When does a Dirac level dive? Critical couplings of a Coulomb field with a conical cap in two dimensions

In the continuum in two dimensions (ħ = c = 1, unit mass), the radial Dirac equations are G′ + κG/r = (1 + E − V)F and F′ − κF/r = (1 − E + V)G. Here V = −ζf, with f = (2 − r/0.3)/0.3 for r < 0.3 and 1/r beyond. For κ = −1/2, 1/2 and −3/2, bound the ζ at which the lowest level reaches the lower continuum, E = −1. Errors are relative to that ζ.

Bounds are rounded outwards (lower ones down, upper ones up). Errors come from the printed numbers.

At E = −1, eliminating F leaves the form ∫[(G′ + κG/r)²/(ζf) + (2 − ζf)G²] dr, which is positive until the level dives. Completing the square with any y(r) gives ζ ≥ inf L, where L = (2 + y′ − 2κy/r)/((1 + y²)f). Setting the form to zero for a trial G, with averages in G², gives ζ ≤ (1 + √(1 + PK))/P, with P = ⟨f⟩ and K = ⟨(G′/G + κ/r)²/f⟩. From a simple start, and with coefficients from convex optimization, each step adds the term that does best and can be rounded and proved in interval arithmetic, with near ties going to the shorter formula. A few of the others, picked by rank, are compared with it, using unrounded and uncertified optima. The tables give L at a few radii, the lower bound's error, and the time to round and prove it. Errors are measured from the middle of a validated node count's interval.

Take κ = −1/2.
1. With y = 0.6, L = (2 + 0.6/r)/(1.36f) ≥ 0.82, tightest at r ≈ 0.22.
2. Adding r/(1 + r²) removes 91% of the error. That gain would be 99.7% as large with r/√(0.25 + r²) and 48% with r/√(0.04 + r²). With y = 0.03 + 2.52r/(1 + r²), y′ + y/r = 0.03/r + 5.04/(1 + r²)² and L ≥ 1.208, tightest at r ≈ 0.082 and 0.82.
A node count gives 1.2483 < ζ < 1.2484.
step | L(0.03) | L(0.11) | L(0.27) | L(0.59) | L(2) | error | time
1 | 2.55 | 1.01 | 0.85 | 1.31 | 3.38 | 34% | 10 ms
2 | 1.254 | 1.209 | 1.228 | 1.246 | 2.134 | 3.2% | 80 ms
G = √r e^(−2.7r) has P ≈ 3.36584 and K = ⟨2.7²/f⟩ ≈ 2.86066, so ζ ≤ 1.266 (1.4%).

Take κ = 1/2.
1. With y = −0.6, L = (2 + 0.6/r)/(1.36f) ≥ 0.82, tightest at r ≈ 0.22.
2. Adding 1/√r removes 94% of the error. That gain would be 98% as large with 1/(0.05 + r). With y = 1.44 − 0.984/√r, y′ − y/r = −1.44/r + 1.476/r^(3/2) and L ≥ 1.61, tightest at r ≈ 0.16 and 0.69.
3. Adding r/(0.1 + r) removes 41% of the error. That gain would be 83% as large with e^(−5r). With y = 7 − 2.017/√r − 4.913r/(0.1 + r), y′ − y/r = −7/r + 3.0255/r^(3/2) + 4.913r/(0.1 + r)² and L ≥ 1.631, tightest at r ≈ 0.048, 0.23 and 0.82.
A node count gives 1.66087 < ζ < 1.66088.
step | L(0.03) | L(0.11) | L(0.26) | L(0.57) | L(2) | error | time
1 | 2.55 | 1.01 | 0.84 | 1.28 | 3.38 | 51% | 10 ms
2 | 1.980 | 1.619 | 1.621 | 1.625 | 2.319 | 3.1% | 0.1 s
3 | 1.651 | 1.648 | 1.637 | 1.666 | 1.997 | 1.8% | 0.1 s
G = r^(3/2) e^(−4.1r) has P ≈ 2.51276 and K = ⟨(2/r − 4.1)²/f⟩ ≈ 3.83528, so ζ ≤ 1.696 (2.1%). G = r^(7/2) e^(−15r^(1/3)) has P ≈ 2.33732 and K = ⟨(4/r − 5/r^(2/3))²/f⟩ ≈ 3.16401, so ζ ≤ 1.6675 (0.40%).

Take κ = −3/2.
1. With y = 0.8, L = (2 + 2.4/r)/(1.64f) ≥ 1.81, tightest at r ≈ 0.27.
2. Adding r/√(0.25 + r²) removes 90% of the error. That gain would be 95% as large with e^(−2r). With y = 0.0001 + 1.54r/√(0.25 + r²), y′ + 3y/r = 0.0003/r + 12.32(1 + 3r²)/(1 + 4r²)^(3/2) and L ≥ 2.171, tightest at r ≈ 0.0036, 0.27 and 0.72.
A node count gives 2.21173 < ζ < 2.21174.
step | L(0.08) | L(0.19) | L(0.33) | L(0.61) | L(1) | error | time
1 | 3.38 | 1.96 | 1.87 | 2.21 | 2.68 | 18% | 10 ms
2 | 2.303 | 2.222 | 2.207 | 2.180 | 2.212 | 1.8% | 70 ms
G = r^(3/2) e^(−5r) has P ≈ 2.94137 and K = ⟨5²/f⟩ ≈ 10.2329, so ζ ≤ 2.236 (1.1%). G = r^(5/2) e^(−9.4√r) has P ≈ 2.82804 and K = ⟨(1/r − 4.7/√r)²/f⟩ ≈ 9.48686, so ζ ≤ 2.2190 (0.33%).

The local and trial bounds alone prove that κ = −1/2 dives before κ = 1/2, and prove that κ = 1/2 dives before κ = −3/2.